Zero-point isotope shift between ²⁰⁹Bi⁷⁸Se and ²⁰⁹Bi⁸⁰Se

The ²Π state of ²⁰⁹Bi⁷⁸Se, not rotating and with electron spin ignored, is modelled in cm⁻¹ on the whole line by

H = −0.760368 d²/dx² + V, V = 24720y² + 2100y³ − 1600y⁴ − 3000y⁵, y = 1 − e⁻ˣ < 1.

Here x = 1.6(r − 2.464) for a bond length r in Å, and the reduced mass 56.7561 u gives the kinetic coefficient K = 0.760368. V was fitted to CCSD(T)/def2-TZVPP energies from 2.23 to 2.75 Å (rms error 0.8 cm⁻¹ about its unrounded minimum) and made to keep a single well outside that range; the rounded numbers define H.

For ²⁰⁹Bi⁸⁰Se (reduced mass 57.8095 u) V is the same and K = 0.746513. With E(K) the lowest eigenvalue, bound Δ = E(0.760368) − E(0.746513), and the rms spread of r in ²⁰⁹Bi⁷⁸Se. All claims are about this model, not about experiment.

Bounds, including derived ones and any figure marked "at least", are rounded outwards (lower ones down, upper ones up). Percentages of Δ come from the printed bounds, and ⟨V⟩ is the printed upper bound less the kinetic energy.

Sturm's theorem gives V ≥ 22220y², a Morse curve, so at each K used below

E(K) ≥ √(22220K) − K/4.

This is 129.79 for ²⁰⁹Bi⁷⁸Se and 128.60 for ²⁰⁹Bi⁸⁰Se. The state exp(−px − be⁻ˣ) has kinetic energy Kp/2. For ²⁰⁹Bi⁷⁸Se, p = 179.76 and b = 180.2 give 68.34188 and ⟨V⟩ ≈ 68.54425, so E ≤ 136.88613, with energy variance 0.5496. For ²⁰⁹Bi⁸⁰Se, p = 181.36 and b = 181.8 give 67.69380 and ⟨V⟩ ≈ 67.94140, so E ≤ 135.63520, with energy variance 0.5317. From V ≥ 22200y², the next levels are at least 388 and 384.5. Temple's inequality subtracts 0.5496/251.11 and 0.5317/248.86, leaving the lower bounds 136.88393 and 135.63305.

Subtracting gives −6 ≤ Δ ≤ 9 with the Morse bound, which does not even fix the sign. But H is linear in K, so E(K) is concave, and the slope Δ/0.013855 lies between those of chords reaching a distance h further out on either side, to fictitious masses. Errors in E are then multiplied by 0.013855/h, while curvature costs more as h grows. With h = 0.4, the Morse formula gives E(1.160368) ≥ 160.28 and E(0.346513) ≥ 87.66, so

(160.28 − 136.88613)/0.4 ≤ Δ/0.013855 ≤ (135.6352 − 87.66)/0.4, or 0.81 ≤ Δ ≤ 1.67.

The table repeats this with three grades of bound on E, each also calculated at the fictitious masses. The last multiplies the trial state by a sextic in y (4 ms per mass), which gives [136.8854641, 136.8854642] and [135.6345428, 135.6345429] for the two real ones.

Δ from | Morse | Temple | Temple, 7 functions
subtraction | [−6, 9] | [1.2487, 1.2531] | [1.2509212, 1.2509214]
h = 0.4 | [0.81, 1.67] | [1.11, 1.50] | [1.11, 1.50]
h = 0.1 | [0.1, 2.3] | [1.206, 1.303] | [1.206, 1.303]
h = 0.03 | [−2.2, 4.5] | [1.232, 1.271] | [1.233, 1.270]
h = 0.007 | [−13, 16] | [1.237, 1.264] | [1.242, 1.260]
h = 0.001 | [−98, 99] | [1.214, 1.288] | [1.244, 1.258]

With the Morse bound, chords at h = 0.4 narrow the width from 1200% of Δ to 69%. With Temple's, subtraction (0.35% of Δ) beats the best chords (2.2%, at h = 0.007). With 7 functions, subtraction (1.6×10⁻⁵% of Δ) beats the best chords (1.1%, at h = 0.001). The table's best ends give 1.2509212 ≤ Δ ≤ 1.2509214 cm⁻¹. The harmonic rule √24720·(√0.760368 − √0.746513) = 1.254818 is too high by at least 0.0038; less the Morse term 0.013855/4 it is 1.251354, too high by at least 0.00043.

The slope dE/dK is ⟨−d²/dx²⟩. Chords to K = 0.760368 ± 0.0008, with 11 functions, put it between 89.848 and 89.896, so Heisenberg's inequality gives Var x ≥ 1/(4·89.896). In the other direction, the sum rule Σₙ(Eₙ − E₀)|x₀ₙ|² = 0.760368 gives Var x ≤ 0.760368/(E₁ − E₀). From V ≥ 22200y², E₂ ≥ 644, and Lehmann's method with 10 functions proves E₁ − E₀ ≥ 272.702. Dividing by the scale 1.6 Å⁻¹, the rms spread of r in ²⁰⁹Bi⁷⁸Se lies in [3.2959, 3.3003] pm. A grid solution has 3.2983 pm, with 0.24% of the sum rule beyond n = 1 (both uncertified). The harmonic value 3.29123 pm is too low by at least 0.0046 pm.

Gaps and ratios use the printed bounds unless stated. Intermediate decimals and uncertified values are each rounded from full precision, but the Morse term is subtracted from the harmonic rule as printed.